Free energy of a spin-1/2 Heisenberg cluster on a 3×3 torus

Quantum spins a, b, c, d, e, f, g, h, i of size 1/2 have H = ΣJ S·S′ = a·b + a·d + b·c + b·e + c·f + d·e + d·g + e·f + e·h + f·i + g·h + h·i − 2 (a·c + a·g + b·h + c·i + d·f + g·i). With ħ and Boltzmann's constant 1, bound F = −T ln Z at T = 2.

Bounds are rounded outwards (lower ones down, upper ones up), and the gaps between them come from the printed numbers.

There are 2⁹ = 512 states. With X = S(S + 1) = 3/4, the means mₙ of Hⁿ over them are m₁ = 0, m₂ = ΣJ²XX′/3 = (12×(3/4)² + 6×4×(3/4)²)/3 = 27/4 and, with six triangles, abc, adg, beh, cfi, def and ghi, m₃ = (2/3)ΣΠ(JX) − ΣJ³XX′/6 = (2/3)(−6×27/32) − (−81/4)/6 = 0. Exact integer traces give the next ones as 4023/32, −135/4, 461727/128, −364581/128.

Adding angular momenta, b·(a + c + e) ≥ −5/4, −2 c·(a + i) ≥ −1, d·(a + e + g) ≥ −5/4, −2 g·(a + i) ≥ −1, −2 b·h ≥ −1/2, f·(c + e + i) ≥ −5/4, −2 d·f ≥ −1/2 and h·(e + g + i) ≥ −5/4, so H ≥ −8. Likewise b·(a + c + e) ≤ 3/4, −2 c·(a + i) ≤ 2, d·(a + e + g) ≤ 3/4, −2 g·(a + i) ≤ 2, −2 b·h ≤ 3/2, f·(c + e + i) ≤ 3/4, −2 d·f ≤ 3/2 and h·(e + g + i) ≤ 3/4, so H ≤ 10.

Z/512 is the mean over the spectrum of φ(x) = exp(−(1/2)x), whose derivatives alternate in sign. A Gauss, Radau or Lobatto rule replaces the spectrum by a few weighted nodes with the same first K moments. It fixes none, one or both of those two ends as nodes, and the others are the roots of an orthogonal polynomial. By Hermite's remainder it overestimates Z if it has a node at −8, and otherwise underestimates it.
K = 2: Radau gives (27/283) φ(−8) + (256/283) φ(27/32) ≈ 5.209 + 0.593, so F ≥ −15.994.
   Radau gives (400/427) φ(−27/40) + (27/427) φ(10) ≈ 1.313 + 0.0004, so F ≤ −13.021.
K = 3: Lobatto gives 0.05833 φ(−8) + 0.9118 φ(54/293) + 0.02986 φ(10) ≈ 3.185 + 0.832 + 0.0002, so F ≥ −15.258.
   Gauss, from the roots of 4x² − 27, gives 0.5000 φ(−3√3/2) + 0.5000 φ(3√3/2) ≈ 1.833 + 0.136, so F ≤ −13.831.
K = 4: Radau, from the roots of 1832x² − 3040x − 9801, gives 0.0194662 φ(−8) + 0.624116 φ(−1.6276) + 0.356418 φ(3.2870) ≈ 1.063 + 1.408 + 0.069, so F ≥ −14.341.
   Radau, from the roots of 2984x² + 3800x − 17577, gives 0.386149 φ(−3.14588) + 0.60581 φ(1.8724) + 0.008045 φ(10) ≈ 1.8615 + 0.2375 + 0.0001, so F ≤ −13.959.
K = 5: Lobatto, from the roots of 1143992x² − 580160x − 6363171, gives 0.013602 φ(−8) + 0.52886 φ(−2.1185) + 0.45376 φ(2.6256) + 0.0037790 φ(10) ≈ 0.743 + 1.525 + 0.122 + 3×10⁻⁵, so F ≥ −14.220.
   Gauss, from the roots of 152x³ + 64x² − 2831x − 432, gives 0.16425 φ(−4.4569) + 0.63777 φ(−0.15226) + 0.1980 φ(4.188) ≈ 1.5251 + 0.6882 + 0.0244, so F ≤ −14.087.
K = 6: Radau, from the roots of x³ − 2.2166x² − 14.248x + 11.269, gives 0.0069862 φ(−8) + 0.29778 φ(−3.245) + 0.56715 φ(0.7348) + 0.12808 φ(4.727) ≈ 0.381 + 1.508 + 0.393 + 0.012, so F ≥ −14.138.
   Radau, from the roots of x³ + 2.12790x² − 16.4514x − 12.8961, gives 0.11355 φ(−4.9329) + 0.60494 φ(−0.73789) + 0.2801 φ(3.543) + 0.001417 φ(10) ≈ 1.3377 + 0.8749 + 0.0476 + 1×10⁻⁵, so F ≤ −14.107.

Twenty traces took 0.2 s. Gaps are relative to −T ln 512 − F, which is 1.65 at the last row's midpoint, and K = 11 is skipped.
K | F ≥ | F ≤ | gap
6 | −14.138 | −14.107 | 1.9%
7 | −14.1287 | −14.1209 | 0.47%
8 | −14.1242 | −14.1226 | 0.097%
9 | −14.12369 | −14.12336 | 0.020%
10 | −14.123483 | −14.123430 | 0.0032%
12 | −14.1234589 | −14.1234576 | 7.9×10⁻⁵%
For the lower bound at K = 6, the bond-by-bond floor −12 gives −14.177, and the floor −7.45 from a certified diagonalization gives −14.134.

The susceptibility has χT = tr M²e^(−H/T)/Z, with M = ΣSᶻ. The same rules bound that trace, on the spectrum weighted by M², and it is divided by the opposite bound on Z. The mean of M² over all states is ΣX/3 = 9/4, that of M²H is (2/9)ΣJXX′ = 0, and higher powers of H give 189/16, 0, 22167/128, −1395/32. With K = 12:
T | F ≥ | F ≤ | χT ≥ | χT ≤
8 | −50.328 | −50.327 | 2.223 | 2.224
4 | −25.792 | −25.791 | 2.148 | 2.149
2 | −14.124 | −14.123 | 1.883 | 1.884
1 | −9.327 | −9.325 | 1.215 | 1.218
1/2 | −8.00 | −7.93 | 0.48 | 0.66